An electron and a repulsive charge in a hard sphere with a transverse electric field and a magnetic field

In atomic units and without spin, H = ½(p + A)² + 1/r + 0.8x, with A = (−y, x, 0), in the continuum ball r < 2, with ψ = 0 at its wall. Enclose E, the lowest level with even parity in z. Levels are counted within that sector.

Bounds are rounded outwards (lower ones and floors down, upper ones up). Gaps come from the printed numbers.

Split off U = 0.8x + 0.5(x² + y²), which is at least −1.6 in the ball. The rest, including L_z, separates, and local energies bound its first levels:
level | orbital (m) | at least | with U = −1.6
1 | 1s | 2.363 | 0.763
2 | 2p (−1) | 2.430 | 0.830
3 | 3d (−2) | 2.961 | 1.361
4 | 4f (−3) | 3.858 | 2.258
5 | 2p (1) | 4.430 | 2.830
6 | 3d (0) | 4.961 | 3.361
7 | 5g (−4) | 5.087 | 3.487
8 | 4f (−1) | 5.858 | 4.258

Try f = (2 − r)Y(0, 0), where Y(ℓ, m) are normalized spherical harmonics with Condon–Shortley signs.
  xY(0, 0) = r[−(√6/6)Y(1, 1) + (√6/6)Y(1, −1)], and ⟨r⟩ = 1.
  (x² + y²)Y(0, 0) = r²[(2/3)Y(0, 0) − (2√5/15)Y(2, 0)], and ⟨r²⟩ = 8/7.
With ⟨½p²⟩ = 5/4 and ⟨1/r⟩ = 5/4, E ≤ 1.25 + 1.25 + 8/21 ≤ 2.881, and the variance is 1.990. Temple's bound E ≥ ⟨H⟩ − variance/(ρ − ⟨H⟩) needs a floor ρ under level 2 but above ⟨H⟩, and 0.830 is too low.

To raise it, replace U by sU − 1.6(1 − s), so that every level rises with s. A floor ρ for one level then stays valid at larger s. There, each negative root of (H − ρ)v = μ(H − ρ)²v in a basis gives a floor ρ + 1/μ for one of the levels below (Lehmann). With 455 polynomials, and each s chosen beforehand from their Ritz values:
s | floor used | new floors, from level 1 | seconds, given the matrices
0.25 | 4.258 for level 8 | 1.213, 1.417, 1.957, 2.878, 3.380, 3.863, 4.129 | 0.09
0.35 | 4.129 for level 7 | 1.382, 1.647, 2.197, 3.127, 3.595, 4.062 | 0.08
0.5 | 4.062 for level 6 | 1.630, 1.983, 2.555, 3.500, 3.913 | 0.08
0.6 | 3.913 for level 5 | 1.794, 2.201, 2.794, 3.748 | 0.08
0.95 | 3.748 for level 4 | 2.356, 2.932, 3.617 | 0.08
1 | 3.617 for level 3 | 2.435, 3.033 | 0.08
With ρ = 3.033 as the floor for level 2, the single function f gives E ≥ 2.8810 − 1.990/0.152 ≥ −11. Four orthogonal functions, each normalized, do better:
function | row of H | row of H² | coefficient
(2 − r)Y(0, 0) | 2.881, −0.349, 0.349, 0 | 10.289, −2.800, 2.102, 0.161 | 5
r(2 − r)Y(1, 1) | −0.349, 5.167, 0, 0 | −2.800, 29.342, −0.213, 0 | 1
r(2 − r)Y(1, −1) | 0.349, 0, 3.167, 0.462 | 2.102, −0.213, 12.675, 3.577 | −3
r²(2 − r)Y(2, −2) | 0, 0, 0.462, 4.123 | 0.161, 0, 3.577, 26.413 | 1
That mixture has ⟨H⟩ ≈ 93.086/36 ≈ 2.586, ⟨H²⟩ ≈ 317.421/36 ≈ 8.817 and variance 2.13, so −2.2 ≤ E ≤ 2.6.

Lehmann's lower bound is Temple's for the best mixture. Here it and Ritz's upper bound use polynomials in r, x, y and z that vanish at the wall, and Δ ≈ 0.598 is the distance to level 2.
degree | functions | Lehmann from 3.033 | Ritz | gap/Δ | seconds, given the matrices
1 | 1 | −11 | 3 | 23 | 0.008
2 | 4 | −0.2 | 2.6 | 4.7 | 0.007
3 | 10 | 2.23 | 2.48 | 0.42 | 0.004
4 | 20 | 2.390 | 2.440 | 0.084 | 0.004
5 | 35 | 2.4322 | 2.4358 | 0.0060 | 0.005
7 | 84 | 2.435248 | 2.435304 | 9.4e-5 | 0.009
9 | 165 | 2.43530128 | 2.43530180 | 8.7e-7 | 0.02
The first floor, 0.830, is below E itself.

The best function has ⟨x⟩ ≈ −0.658 (f has 0) and ⟨x² + y²⟩ ≈ 1.02 (f has 0.762), and its largest weights are 0.5562 on Y(0, 0), 0.3769 on Y(1, −1), 0.0523 on Y(2, −2), 0.0111 on Y(1, 1) and 0.0025 on Y(3, −3) (uncertified).

Scaling the applied fields:
factor | steps in s | level 2's floor before | after | lower | upper
0.1 | 1 | 3.170 | 3.303 | 2.36546 | 2.36547
0.3 | 1 | 2.650 | 3.185 | 2.37859 | 2.37860
0.7 | 3 | 1.610 | 3.034 | 2.42030 | 2.42031
1 | 6 | 0.830 | 3.033 | 2.43530 | 2.43531
1.3 | 6 | 0.281 | 3.065 | 2.43017 | 2.43018